Closed-form bounds for a C₂₄H₁₈ hydrocarbon with four hexagons in the Hubbard model

The molecule is C₂₄H₁₈, with the SMILES C=Cc1ccc(C=Cc2ccccc2)c2cc3ccccc3cc12. Its 24 carbons, numbered in that order, have one π orbital each, and the 27 bonds are 1–2–…–14, 15–16–…–24, 3–24, 6–15, 9–14, 15–24 and 17–22. The Hamiltonian is H = −t Σ hᵢⱼ + U Σ nᵢ↑nᵢ↓, where hᵢⱼ = Σσ (c†ᵢσ cⱼσ + h.c.) hops along a bond. Here t = 1 and U = 2, so energies are in units of t.

We bracket E₀, the lowest energy of this finite lattice model with 24 π electrons, from the bond graph and its spectrum. Working figures are rounded, while bounds come from interval arithmetic.

Bounds are rounded outwards (lower ones down, upper ones up), and working figures to the nearest. Gaps and percentages come from the printed bounds, and a percentage after “at least” is rounded down.

The graph is bipartite, with the 12 atoms 1, 3, 5, 7, 9, 11, 13, 15, 17, 19, 21 and 23 on one sublattice and 12 on the other, so by Lieb's theorem the ground state has spin 0. Its adjacency matrix A has no zero eigenvalues, and the eigenvalues are ±x, where y = x² solves y¹² − 27y¹¹ + 314y¹⁰ − … + 64 = 0. So x = 2.481, 2.167, 2.080, 1.739, 1.487, 1.345, 1.228, 1 (twice), 0.874, 0.647 and 0.296. Dropping the repulsion gives E₀ ≥ −2Σx ≥ −32.689.

Langer and Mattis's bound splits H − 12 by spin, into two copies of Tσ + 0.5Σsᵢ(nᵢσ − ½), where Tσ is one spin's hopping and sᵢ = 2nᵢ,−σ − 1 = ±1 is conserved. With s the diagonal matrix of those signs, each is at least −½tr√(A² + 0.25 − 0.5(As + sA)). Changing sign on one sublattice reverses only the last term, so by concavity it can be dropped:
E₀ ≥ 12 − tr√(A² + 0.25) ≈ 12 − 2(2.531 + 2.224 + 2.139 + 1.809 + 1.569 + 1.435 + 1.326 + 2×1.118 + 1.007 + 0.818 + 0.581) = −23.350, and the certified bound is E₀ ≥ −23.350.

Counting closed walks avoids the eigenvalues. From tr A² = 54, Jensen's inequality gives E₀ ≥ 12 − 24√(9/4 + 0.25) ≥ −25.948. The graph has 27 bonds, 37 two-bond paths, 51 three-bond paths, seven three-armed stars and four 6-cycles, so tr A⁴ = 2×27 + 4×37 = 202 and tr A⁶ = 2×27 + 12×37 + 6×51 + 12×7 + 12×4 = 936. The Gauss rule with these moments of y = x² has nodes at the roots of 483y² − 2889y + 2435, 1.01514 and 4.96623, with weights 16.49911 and 7.50089. It can only overestimate √(y + 0.25), whose fourth derivative is negative, so E₀ ≥ −23.690, which recovers 87% of the 2.598 that Jensen lost.

For upper bounds, let the two spins fill the negative levels of −A with opposite staggered potentials ±Δ. At Δ = 0.1, with ω = √(x² + Δ²), each eigenvalue ±x contributes −x²/ω to the hopping energy and Δ/ω to the total staggered moment.

x | eigenvalues | ω | x²/ω | Δ/ω
2.481 | 2 | 2.483 | 2.479 | 0.040
2.167 | 2 | 2.169 | 2.165 | 0.046
2.080 | 2 | 2.082 | 2.078 | 0.048
1.739 | 2 | 1.742 | 1.736 | 0.057
1.487 | 2 | 1.490 | 1.484 | 0.067
1.345 | 2 | 1.349 | 1.341 | 0.074
1.228 | 2 | 1.232 | 1.224 | 0.081
1.000 | 4 | 1.005 | 0.995 | 0.100
0.874 | 2 | 0.880 | 0.868 | 0.114
0.647 | 2 | 0.655 | 0.639 | 0.153
0.296 | 2 | 0.312 | 0.281 | 0.321

The hopping energy is −32.570, and the moment per atom is m = 0.1001. Each atom's double occupancy is (1 − mᵢ²)/4, and uneven moments only lower the total, so this spin-density wave's repulsion is at most 12(1 − m²) ≈ 11.880, and E₀ ≤ −20.689. A self-consistent unrestricted determinant reaches −20.712, with |n↑ − n↓| = 0.42 (1), 0.30 (8), 0.27 (2), 0.24 (16, 23), 0.23 (4, 5, 7), 0.22 (3), 0.20 (6), 0.15 (18, 21), 0.13 (10, 14, 19, 20, 24), 0.12 (12, 15), 0.10 (17, 22) and 0.09 (9, 11, 13) on the atoms in brackets.

The free determinant Φ can also be mixed with Σ(nᵢ↑ − ½)(nᵢ↓ − ½)Φ. Φ's bond orders pᵢⱼ = (sign A)ᵢⱼ run from 0.439 on 2–3 to 0.888 on 1–2. Before rounding, they have Σp⁴ = 4.476 over all pairs and Σp³ = 6.572 over bonds. By Wick's theorem the new state has norm² v = (24 + 2×4.476)/16 = 2.060, and lies (32.688 + 2×6.572)/(4v) = 5.562 above Φ. This two-state mixture has about −20.688 + 2.781 − √(2.781² + 4v), and gives E₀ ≤ −21.903.

With the two-state mixture, −23.350 ≤ E₀ ≤ −21.903, a gap of 6.6% of that state's binding energy from separate atoms. A matrix-product state of bond dimension 200 reaches −22.321, so at least 28% of that gap is on the upper side. Redoing the closed-form constructions at other U, with Δ retuned (to 0, the free determinant, for U ≤ 1), gives:

U | E₀ ≥ | ≤ spin-density wave | ≤ two-state mixture | gap to the best of these
0.5 | −29.877 | −29.688 | −29.779 | 0.33%
1 | −27.416 | −26.688 | −27.036 | 1.4%
4 | −17.636 | −12.430 | −12.285 | 42%
8 | −11.399 | −6.599 | 6.281 | 73%
16 | −6.404 | −3.355 | 42.965 | 91%